Bounds on ground-state correlations in the extended Hubbard model on the orthogonal-dimer chain at n = 1

Spin-½ electrons move on an infinite one-dimensional lattice with sites A, B, C and D in each cell. Each cell's bonds, with the far end's cell offset in brackets, are of three types:
  α (sides): A–B, A–C, B–D, C–D, with t = 1, V = 1.5
  β (dimers): B–C, with t = 0.7, V = 1.05
  γ (dimers): D–A(1), with t = 0.7, V = 1.05
Each site has three bonds.

  H = Σ_bonds [−t T_ij + V q_i q_j] + Σ_sites (U/2) q_i²,

with T_ij = Σ_σ (c†_iσ c_jσ + h.c.) and q_i = n_i − 1. Here U = 3. There is n = 1 electron per site, and e is the ground-state energy per site. What can be proved about ⟨q(A0)²⟩ and ⟨q(A0)⟩ and about other local means, in any ground state averaged over the translations and point symmetries of H? Sites are named by position, so B1 is site B of cell 1.

Bounds and proved ranges are rounded outwards (lower ends down, upper ends up). Percentages and ratios come from the printed numbers.

Averaging also over spin rotations changes none of the means bounded here. The state's expectation values (moments) have the given density, and obey four more kinds of constraint. Minimizing and maximizing a mean over all symmetric moments that do so is a semidefinite program, whose dual certifies the range.

Positivity: ⟨O†O⟩ ≥ 0 for every O on one bond, and for all linear combinations of the following. Operators are taken from windows: those of radius 0 to 2, counted in bonds, around the sites A0 B0 hold 2, 5 and 8 sites. The largest supplies c_i; b_i. That of radius 1 supplies S_i; {n_i, n_i²}; c_i c_i; c†_i c_j; c_i c_j; q_i c_j; S_i c_j; c†_i c_j c_j; S_i S_j; S_i c_l. Here a pair i, j is a bond; l is two bonds from i; b_iσ = (2n_i,−σ − 1)c_iσ; S is the spin. Adjoints and all spin components are included. Positivity is also imposed for all O on the sites B0 C0 D0 A1. These involve 810 moments and give e ≥ −0.9286.

Energy: a ground state lies below every trial state. Uncorrelated sites, filled at random so as to minimize just the on-site terms, have energy 0. A Hartree–Fock state in a tripled cell (local spins up to 0.32, hardly any net spin, densities that differ by up to 0.61 on equivalent sites) gives e ≤ −0.8059. Matrix-product states of bond dimension 16, 40 and 100 give e ≤ −0.8482, −0.8501 and −0.8508. So the moments' energy is held below −0.8508.

Stationarity: ⟨[H, O]⟩ = 0 for every number-conserving O. A search among O of low degree gave 16 independent equations with no new moments, raising the bound to −0.9275. Examples follow. We write P_ij = c†_i↑ c†_i↓ c_j↓ c_j↑ + h.c., X_ij = Σ_σ (c†_iσ c_jσ + h.c.)(n_i,−σ − ½), Y_ij = Σ_σ (c†_iσ c_jσ + h.c.)(n_i,−σ − n_j,−σ)², S_ij = ½ c†_i σ c_j + h.c. (σ being the Pauli matrices) and R_kij = c†_k↑ c†_k↓ (c_i↓ c_j↑ + c_j↓ c_i↑) + h.c.
O = Σ_σ (n_i,−σ − ½) c†_iσ c_jσ − h.c., with i = C0, j = B0, gives after merging equivalent terms
  −0.7 + 1.4⟨q(B0)²⟩ + 2⟨X(B0,A0)⟩ − 0.7⟨q(B0) q(C0)⟩ + 2.8⟨S(B0)·S(C0)⟩ + 1.4⟨P(B0,C0)⟩ + 0.975⟨Y(B0,C0)⟩ − ⟨q(B0) T(A0,C0)⟩ + 4⟨S(B0)·S(A0,C0)⟩ + 2⟨R(B0,A0,C0)⟩ = 0.
From the best trial state's unrounded means these terms are about −0.700, 0.556, −0.139, −0.012, −0.079, 0.055, 0.319, 0.285, −0.532 and 0.247, which cancel to three decimals. Without stationarity, the moments found at the lowest and highest ⟨q(A0)²⟩ make it 0.001 and −0.03.
O = Σ_σ c†_iσ c_jσ − h.c., with i = B1, j = A1, gives after merging equivalent terms
  −2⟨q(A1)⟩ + 2⟨q(B1)⟩ − 0.7⟨T(A1,B1)⟩ − 1.5⟨X(A1,B1)⟩ + 1.5⟨X(B1,A1)⟩ − ⟨T(A1,D1)⟩ + ⟨T(B1,C1)⟩ + 0.7⟨T(D0,B1)⟩ − 0.45⟨q(B1) T(A1,C1)⟩ + 1.5⟨q(A1) T(B1,D1)⟩ − 1.05⟨q(D0) T(A1,B1)⟩ = 0.
From the best trial state's unrounded means these terms are about −0.29344, −0.29344, −0.63020, −0.13902, −0.10436, 0.51007, 0.67371, −0.06276, 0.12808, 0.36905 and −0.15814, with sum −0.00045. Without stationarity, the moments found at the lowest and highest ⟨q(A0)²⟩ make it 0.02 and −0.02.

Stability: the state is a ground state of H − μN for some chemical potential μ, so ⟨O†[H − μN, O]⟩ ≥ 0. This is imposed for linear combinations of one-site operators from the window of radius 1. Since μ is unknown, they have to conserve N. For Hermitian O it is the sum rule ⟨[O, [H, O]]⟩ ≥ 0:
  O = q(A1) gives 2⟨T(A1,B1)⟩ + 0.7⟨T(D0,A1)⟩ ≥ 0.

The table has the proved ranges as constraints are added, and then as some are weakened again.
constraints | ⟨q(A0)²⟩ | ⟨q(A0)⟩ | seconds
single bonds and energy | 0.021 to 0.998 | −0.838 to 0.838 | 0.1
positivity and energy | 0.220 to 0.716 | −0.204 to 0.401 | 8
+ stationarity | 0.283 to 0.662 | −0.151 to 0.348 | 8
+ stability | 0.283 to 0.662 | −0.151 to 0.348 | 8
all four, with the mean-field ceiling −0.8059 | 0.251 to 0.704 | −0.209 to 0.386 | 8
no energy ceiling | 0.000 to 1.000 | −0.617 to 0.611 | 8
no energy ceiling and no stability | 0.000 to 1.000 | −0.623 to 0.638 | 8
For ⟨q(A0)²⟩, stationarity narrows the range by 24%. With no ceiling it is 2.6 times as wide. For ⟨q(A0)⟩, stationarity narrows the range by 18%. With no ceiling it is 2.5 times as wide.

With all constraints, the proved ranges are these, beside uncertified values.
mean | bonds apart | proved range | best trial state | mean field
⟨q(A0)⟩ | 0 | −0.151 to 0.348 | 0.147 | 0.090
⟨q(B0)⟩ | 0 | −0.348 to 0.151 | −0.147 | −0.090
⟨q(A0)²⟩ | 0 | 0.283 to 0.662 | 0.402 | 0.448
⟨q(B0)²⟩ | 0 | 0.229 to 0.654 | 0.397 | 0.410
⟨T(B0,C0)⟩ | 1 | −0.080 to 1.315 | 0.674 | 0.487
⟨T(D0,A1)⟩ | 1 | 0.186 to 1.343 | 0.626 | 0.699
⟨T(A0,B0)⟩ | 1 | 0.700 to 0.979 | 0.900 | 0.927
⟨S(A0)·S(B0)⟩ | 1 | −0.312 to −0.025 | −0.180 | −0.134
⟨S(B0)·S(C0)⟩ | 1 | −0.304 to 0.142 | −0.028 | 0.042
⟨S(D0)·S(A1)⟩ | 1 | −0.374 to 0.093 | −0.078 | −0.083
⟨S(A0)·S(D0)⟩ | 2 | −0.270 to 0.134 | −0.027 | 0.023
⟨S(D0)·S(B1)⟩ | 2 | −0.236 to 0.137 | 0.014 | 0.036
⟨q(B0) q(C0)⟩ | 1 | −0.163 to 0.324 | 0.017 | −0.005
⟨q(A0) q(B0)⟩ | 1 | −0.459 to −0.083 | −0.198 | −0.189
⟨q(D0) q(A1)⟩ | 1 | −0.525 to 0.088 | −0.111 | −0.113
⟨q(D0) q(B1)⟩ | 2 | −0.172 to 0.435 | 0.050 | 0.040

The sign of the spin correlation is antiferromagnetic for ⟨S(A0)·S(B0)⟩, and left open for ⟨S(B0)·S(C0)⟩, ⟨S(D0)·S(A1)⟩, ⟨S(A0)·S(D0)⟩ and ⟨S(D0)·S(B1)⟩. The ranges exclude none of the mean-field values. The energy itself is known to 9.0% of the 0.8508 gained over the uncorrelated sites: −0.9275 ≤ e ≤ −0.8508.